Closed-form bounds for perylene in the Hubbard model

The molecule is C₂₀H₁₂, with the SMILES c1cc2cccc3c4cccc5cccc(c(c1)c23)c54. Its 20 carbons, numbered in that order, have one π orbital each, and the 24 bonds are 1–2–…–18, 1–18, 3–19, 7–19, 8–20, 12–20, 16–20 and 17–19. The Hamiltonian is H = −t Σ hᵢⱼ + U Σ nᵢ↑nᵢ↓, where hᵢⱼ = Σσ (c†ᵢσ cⱼσ + h.c.) hops along a bond. Here t = 1 and U = 2.4, so energies are in units of t.

We bracket E₀, the lowest energy of this finite lattice model with 20 π electrons, from the bond graph and its spectrum. Working figures are rounded, while bounds come from interval arithmetic.

Bounds are rounded outwards (lower ones down, upper ones up), and working figures to the nearest. Gaps and percentages come from the printed bounds.

The graph is bipartite, with the 10 atoms 1, 3, 5, 7, 9, 11, 13, 15, 17 and 20 on one sublattice and 10 on the other, so by Lieb's theorem the ground state has spin 0. Its adjacency matrix A has no zero eigenvalues, and the eigenvalues are ±x, where y = x² solves y¹⁰ − 24y⁹ + 240y⁸ − … + 81 = 0. So x = 2.58836, 2.18194, 1.87939, 1.59358, 1.53209, 1 (four times) and 0.34730. Dropping the repulsion gives E₀ ≥ −2Σx ≥ −28.246.

Langer and Mattis's bound splits H − 12 by spin, into two copies of Tσ + 0.6Σsᵢ(nᵢσ − ½), where Tσ is one spin's hopping and sᵢ = 2nᵢ,−σ − 1 = ±1 is conserved. With s the diagonal matrix of those signs, each is at least −½tr√(A² + 0.36 − 0.6(As + sA)). Changing sign on one sublattice reverses only the last term, so by concavity it can be dropped:
E₀ ≥ 12 − tr√(A² + 0.36) ≈ 12 − 2(2.6570 + 2.2629 + 1.9728 + 1.7028 + 1.6454 + 4×1.1662 + 0.6933) = −19.1980, and the certified bound is E₀ ≥ −19.198.

Counting closed walks avoids the eigenvalues. From tr A² = 48, Jensen's inequality gives E₀ ≥ 12 − 20√(12/5 + 0.36) ≥ −21.227. The graph has 24 bonds, 36 two-bond paths, 56 three-bond paths, eight three-armed stars and five 6-cycles, so tr A⁴ = 2×24 + 4×36 = 192 and tr A⁶ = 2×24 + 12×36 + 6×56 + 12×8 + 12×5 = 972. The Gauss rule with these moments of y = x² has nodes at the roots of 32y² − 213y + 204, 1.1599 and 5.4964, with weights 14.2805 and 5.7195. It can only overestimate √(y + 0.36), whose fourth derivative is negative, so E₀ ≥ −19.447, which recovers 88% of the 2.029 that Jensen lost.

For upper bounds, let the two spins fill the negative levels of −A with opposite staggered potentials ±Δ. At Δ = 0.4, with ω = √(x² + Δ²), each eigenvalue ±x contributes −x²/ω to the hopping energy and Δ/ω to the total staggered moment.

x | eigenvalues | ω | x²/ω | Δ/ω
2.58836 | 2 | 2.6191 | 2.5580 | 0.1527
2.18194 | 2 | 2.2183 | 2.1462 | 0.1803
1.87939 | 2 | 1.9215 | 1.8382 | 0.2082
1.59358 | 2 | 1.6430 | 1.5456 | 0.2435
1.53209 | 2 | 1.5834 | 1.4824 | 0.2526
1.00000 | 8 | 1.0770 | 0.9285 | 0.3714
0.34730 | 2 | 0.5297 | 0.2277 | 0.7551

The hopping energy is −27.0242, and the moment per atom is m = 0.32780. Each atom's double occupancy is (1 − mᵢ²)/4, and uneven moments only lower the total, so this spin-density wave's repulsion is at most 12(1 − m²) ≈ 10.7106, and E₀ ≤ −16.313. A self-consistent unrestricted determinant reaches −16.341, with |n↑ − n↓| = 0.39 (2, 4, 11, 13), 0.37 (6, 9, 15, 18), 0.32 (1, 5, 10, 14), 0.27 (7, 8, 16, 17), 0.23 (3, 12) and 0.22 (19, 20) on the atoms in brackets.

The free determinant Φ can also be mixed with Σ(nᵢ↑ − ½)(nᵢ↓ − ½)Φ. Φ's bond orders pᵢⱼ = (sign A)ᵢⱼ are 0.707 (1–2), 0.629 (1–18), 0.552 (2–3), 0.526 (3–19), 0.644 (6–7), 0.414 (7–8) and 0.529 (7–19) up to symmetry. Before rounding, they have Σp⁴ = 3.288 over all pairs and Σp³ = 5.174 over bonds. By Wick's theorem the new state has norm² v = (20 + 2×3.288)/16 = 1.661, and lies (28.245 + 2×5.174)/(4v) = 5.809 above Φ. This two-state mixture has about −16.245 + 2.9045 − √(2.9045² + 5.76v), and gives E₀ ≤ −17.583.

With the two-state mixture, −19.198 ≤ E₀ ≤ −17.583, a gap of 9.2% of that state's binding energy from separate atoms. The ground state is also a trial state at any other U′, with energy E₀ + (U′ − 2.4)D, where D = Σ⟨nᵢ↑nᵢ↓⟩. Langer and Mattis's bound is −25.893 at U′ = 0.5 and −12.942 at U′ = 5.5, so (−12.942 + 17.583)/3.1 ≤ D ≤ (−17.583 + 25.893)/1.9. The mean double occupancy D/20 therefore lies between 0.074 and 0.219.